How low can the lattice energy of rigid-ion ZnMoS₄ be, over all crystal structures?

Ions are modelled as classical hard spheres with central point charges: Zn²⁺ of radius 0.6 Å, Mo⁶⁺ of radius 0.45 Å and S²⁻ of radius 1.85 Å. Two ions that don't overlap have the energy Z_i Z_j/r, with r in Å, so the unit is e²/(4πε₀ Å), about 14.4 eV. The radii only define a model, which needn't reproduce a real compound. Bound E₀, the infimum of the Ewald energy per formula unit over all periodic arrangements with the composition ZnMoS₄, at any density and with any cell.

Bounds are rounded outwards (lower ones down, upper ones up), and the separate crystals' energies up. Gaps come from the printed bounds, as does the final percentage saved, which is rounded up.

Onsager spreads each charge over its ion's surface. By Newton's theorem no pair energy changes, and the total with the self-energies Z²/(2R) is a nonnegative field energy. So E₀ ≥ −(4/0.6 + 36/0.45 + 16/1.85)/2 ≈ −(6.6667 + 80 + 8.6486)/2 ≥ −47.7. Shells of like sign may overlap, since that only lowers their repulsion. So the cations' shells can grow by δ if the anions' shrink by δ. The best δ solves 4/(0.6 + δ)² + 36/(0.45 + δ)² = 16/(1.85 − δ)², and δ = 0.95 gives E₀ ≥ −(4/1.55 + 36/1.4 + 16/0.9)/2 ≈ −(2.5806 + 25.7143 + 17.7778)/2 ≥ −23.04.

The contact distances are Zn–Zn 1.2, Zn–Mo 1.05, Zn–S 2.45, Mo–Mo 0.9, Mo–S 2.3, S–S 3.7, and the radius ratios are 0.32 and 0.24. Each structure type (or its antitype) below has its free parameters tuned within a range and is shrunk until ions touch. Only the nearest shells are listed.
type | S around Zn | S around Mo | touching, to 0.5% | volume (Å³) | E, at most
zircon (c/a = 1.03) | 4 at 2.49, 4 at 3.51 | 4 at 2.30, 4 at 4.25 | Mo–S, S–S | 154 | −16.53
TlAlF₄ (c/a = 1.72) | 8 at 4.16, 8 at 5.21 | 6 at 2.61–2.62, 16 at 5.85–5.86 | S–S | 247 | −15.44
The first is I4₁/amd (origin choice 1) with a = 8.412 and c/a = 1.034, Zn at (0, 0, 0), Mo at (0, 0, 1/2), S at (0, 0.22, 0.343). Separate crystals, ZnS (wurtzite type, −2.683) + MoS₃ (ReO₃ type, −13.689), give −16.37.
The zircon type lies 6.51 above the better smearing bound. No shells overlap in it, so all of that is field energy.

More generally, replace each pair energy by a smooth h_ij(r) that is no larger beyond contact. If the matrix of Fourier transforms ĥ_ij(k) is positive semidefinite, the sum of h over all pairs and self-pairs is a sum of squares over k, so E₀ ≥ −[h_ZnZn(0) + h_MoMo(0) + 4h_SS(0)]/2. A semidefinite program takes h_ij as a Gaussian-smoothed pair energy plus a polynomial in r² times a Gaussian, and interval arithmetic verifies it. Its dual is the relaxed optimum, a set of neighbour shells (uncertified, and counted only above 0.02 neighbours) that no crystal need have. Gaps are relative to the best lattice energy found.
method | S touching Zn | S touching Mo | h_ZnZn(0), h_MoMo(0), h_SS(0) | lower bound | gap | seconds (per Gaussian width)
ionic radii | – | – | 6.667, 80.000, 2.162 | −47.7 | 189% | –
shifted radii | – | – | 2.581, 25.714, 4.444 | −23.04 | 39% | –
degree 3 | 2.02 | 6.45 | 1.826, 17.605, 4.376 | −18.47 | 12% | 1.2
degree 7 | 2.04 | 6.07 | 1.848, 17.834, 4.142 | −18.13 | 9.7% | 2.3
degree 15 | 2 | 5.99 | 1.840, 17.753, 4.143 | −18.09 | 9.4% | 7.8
Degree 23 gave no better verified bound. So −18.09 ≤ E₀ ≤ −16.53.

nearest shells | relaxed optimum | zircon type
Zn around Zn | 9.37 at 6.22, 5.35 at 8.14 | 4 at 4.74, 8 at 7.37
Mo around Zn | 2.09 at 4.82 | 2 at 4.35, 4 at 4.74
S around Zn | 2 at 2.45, 9.27 at 5.26 | 4 at 2.49, 4 at 3.51
Mo around Mo | 5.65 at 4.69, 9.17 at 5.88 | 4 at 4.74, 8 at 7.37
S around Mo | 5.99 at 2.30, 29.6 at 5.12 | 4 at 2.30, 4 at 4.25
S around S | 11.9 at 3.70, 16.7 at 5.79 | 7 at 3.70, 3 at 3.78–3.83
Without the hard cores between like charges, the bound falls to −20.67, and the optimum has S–S pairs at 2.40.

So forming ZnMoS₄ from the separate crystals above can save at most 11% of their lattice energy.